An electron in a hard sphere with an electric field and a magnetic field

In atomic units and without spin, H = ½(p + A)² + 10z, with A = 2(−y, x, 0), in the continuum ball r < 1, with ψ = 0 at its wall. Enclose E, the lowest level with L_z = 0. Levels are counted within that sector.

Bounds are rounded outwards (lower ones and floors down, upper ones up). Gaps come from the printed numbers.

Split off U = 10z + 2(x² + y²), which is at least −10 in the ball. The rest, including 2L_z, separates, and local energies bound its first levels:
level | orbital | at least | with U = −10
1 | 1s | 4.93 | −5.07
2 | 2p | 10.09 | 0.09
3 | 3d | 16.60 | 6.60
4 | 2s | 19.73 | 9.73
5 | 4f | 24.41 | 14.41

Try f = (1 − r)Y(0, 0), where Y(ℓ, m) are normalized spherical harmonics with Condon–Shortley signs.
  zY(0, 0) = r[(√3/3)Y(1, 0)], and ⟨r⟩ = 1/2.
  (x² + y²)Y(0, 0) = r²[(2/3)Y(0, 0) − (2√5/15)Y(2, 0)], and ⟨r²⟩ = 2/7.
With ⟨½p²⟩ = 5, E ≤ 5 + 8/21 ≤ 5.39, and the variance is 14.82. Temple's bound E ≥ ⟨H⟩ − variance/(ρ − ⟨H⟩) needs a floor ρ under level 2 but above ⟨H⟩, and 0.09 is too low.

To raise it, replace U by sU − 10(1 − s), so that every level rises with s. A floor ρ for one level then stays valid at larger s. There, each negative root of (H − ρ)v = μ(H − ρ)²v in a basis gives a floor ρ + 1/μ for one of the levels below (Lehmann). With 105 polynomials, and each s chosen beforehand from their Ritz values:
s | floor used | new floors, from level 1 | seconds, given the matrices
0.4 | 14.41 for level 5 | −1.21, 4.20, 10.76, 13.84 | 0.004
0.65 | 13.84 for level 4 | 0.93, 6.75, 13.35 | 0.004
1 | 13.35 for level 3 | 3.64, 10.23 | 0.004
With ρ = 10.23 as the floor for level 2, the single function f gives about 5.381 − 14.82/4.849, so E ≥ 2.3. Two orthogonal functions, each normalized, do better:
function | row of H | row of H² | coefficient
(1 − r)Y(0, 0) | 5.38, 3.09 | 43.78, 50.66 | 5
r(1 − r)Y(1, 0) | 3.09, 10.83 | 50.66, 173.19 | −1
That mixture has ⟨H⟩ ≈ 114.43/26 ≈ 4.401, ⟨H²⟩ ≈ 761.09/26 ≈ 29.273 and variance 9.904, so 2.7 ≤ E ≤ 4.5.

Lehmann's lower bound is Temple's for the best mixture. Here it and Ritz's upper bound use polynomials in r, x, y and z that vanish at the wall, and Δ ≈ 6.60 is the distance to level 2.
degree | functions | Lehmann from 10.23 | Ritz | gap/Δ | seconds, given the matrices
1 | 1 | 2.3 | 5.4 | 0.47 | 0.002
2 | 3 | 2.7 | 4.0 | 0.20 | 0.003
3 | 6 | 3.59 | 3.71 | 0.018 | 0.003
4 | 10 | 3.6397 | 3.6482 | 0.0013 | 0.003
5 | 15 | 3.6432 | 3.6443 | 1.7e-4 | 0.003
7 | 28 | 3.643994 | 3.644009 | 2.3e-6 | 0.003
9 | 45 | 3.644008150 | 3.644008178 | 4.2e-9 | 0.004
The first floor, 0.09, is below E itself.

The best function has ⟨z⟩ ≈ −0.300 (f has 0) and ⟨x² + y²⟩ ≈ 0.163 (f has 0.190), and its largest weights are 0.7620 on Y(0, 0), 0.2197 on Y(1, 0), 0.0175 on Y(2, 0), 7.2e-4 on Y(3, 0) and 1.8e-5 on Y(4, 0) (uncertified).

Scaling the applied fields:
factor | steps in s | level 2's floor before | after | lower | upper
0.1 | 1 | 9.09 | 10.09 | 4.9204 | 4.9205
0.3 | 1 | 7.09 | 10.11 | 4.8067 | 4.8068
0.7 | 2 | 3.09 | 10.19 | 4.2697 | 4.2698
1 | 3 | 0.09 | 10.23 | 3.6440 | 3.6441
1.3 | 3 | −2.91 | 9.62 | 2.8724 | 2.8725